Particular solutions in a notched octagon

The vertices are A(3, 0), B(5, 0), C(7, 2), D(9, 2), E(9, 5), F(2, 6), G(0, 3) and H(0, 1), anticlockwise. Enclose the lowest eigenvalues of the continuum −∇² with hard walls.

Bounds are rounded outwards (lower ones down, upper ones up), and the relative error ε is rounded up.

In polar coordinates about a corner, with θ = 0 on the next side and continuous across the polygon, write [ν] = J_ν(0.734r) sin νθ. If ν is a multiple of 180°/angle, this vanishes on both adjacent sides. The sum u of the terms below solves −∇²u = 0.734²u exactly, and is fitted to be small on the walls. Every fit starts from an accurate finite-element estimate of the level.

corner | angle | terms | r, θ at (4, 3) | value there
A | 161.57° | 2.97[1.114] − 0.4[2.228] + 7.5[3.342] | 3.162, 71.6° | 0.72152
B | 135° | 0.28[4/3] − 0.31[8/3] | 3.162, 63.4° | 0.13604
C | 225° | 0.69[4/5] − 0.63[8/5] − 1.44[12/5] + 7.32[16/5] | 3.162, 161.6° | 0.79255
D | 90° | 2.97[2] | 5.099, 78.7° | 0.48036
E | 98.13° | 3.77[1.834] − 8.05[3.669] | 5.385, 29.9° | −1.49480
F | 115.56° | 2.27[1.558] + 12.1[3.115] | 3.606, 67.4° | −0.19553
G | 146.31° | 1.25[1.230] − 1.2[2.461] | 4.000, 90.0° | 0.84006
H | 108.43° | −0.98[1.660] + 0.98[3.320] | 4.472, 45.0° | −0.27957

side | u at its midpoint, corner by corner | proved bound on its size along the side
AB | −0.990 − 0.769 + 0.505 + 1.476 − 0.206 + 0.0004 ≈ 0.016 | 0.021
BC | 1.3144 − 0.7443 + 3.0450 − 3.6759 − 0.2463 + 0.3063 = −0.0008 | 0.020
CD | 2.6473 + 0.0119 + 1.6078 − 4.2775 − 0.4300 + 0.4367 = −0.0038 | 0.0097
DE | 2.3417 + 0.0210 + 0.1806 − 2.2906 − 0.4499 + 0.1985 = 0.0013 | 0.014
EF | −2.5138 − 0.1128 + 0.8803 + 1.3057 + 0.3510 + 0.0892 = −0.0004 | 0.0053
FG | 1.4454 + 0.0847 + 1.4557 − 0.4561 − 2.1581 − 0.3696 = 0.0020 | 0.0095
GH | 1.5565 + 0.1347 − 2.0744 − 1.3185 + 1.7118 = 0.0101 | 0.018
HA | 0.063 − 3.610 + 0.172 − 2.147 + 5.408 + 0.120 = 0.006 | 0.026

On the disc of radius 2.65 about (4, 3), the angular mean of u is 1.0006 J₀(0.734r), whose square integrates to 1.0006²π×2.65²(J₀² + J₁²), with J₀ = 0.2556 and J₁ = 0.5797 at the rim. So ‖u‖ ≥ 2.97. Then ε = (wall maximum)√area/‖u‖ ≤ 0.026√40/2.97 ≤ 0.056, and Moler–Payne puts a level between 0.734²/(1 ± ε), in [0.510, 0.571]. It is λ₁, since finite elements prove λ₂ ≥ 1.08. Longer sums, with the wavenumber refitted, give:

terms | relative error ε | lower | upper | time
24 | 0.011 | 0.532 | 0.545 | 0.3 s
32 | 0.0017 | 0.5378 | 0.5397 | 0.3 s
40 | 0.00011 | 0.53868 | 0.53881 | 0.4 s
48 | 2.6×10⁻⁵ | 0.538734 | 0.538763 | 0.4 s

With one corner left out and all 40 terms placed at the others, ε is 0.096 without C (ν = 4/5), 0.017 without A (ν = 1.114), 0.017 without B (ν = 4/3), 0.016 without G (ν = 1.230), 0.014 without F (ν = 1.558), 0.0043 without H (ν = 1.660), 0.0011 without E (ν = 1.834) and 0.00014 without D (ν = 2).

Higher levels are enclosed in the same way, and numbered by finite-element bounds on their neighbours.

level | the one before ≤ | the next ≥ | ε, 48 terms | enclosure
2 | 0.539 | 1.55 | 5.2×10⁻⁵ | 1.09393 to 1.09406
3 | 1.10 | 1.70 | 9.2×10⁻⁵ | 1.56760 to 1.56790
4 | 1.57 | 2.43 | 3.7×10⁻⁵ | 1.72705 to 1.72719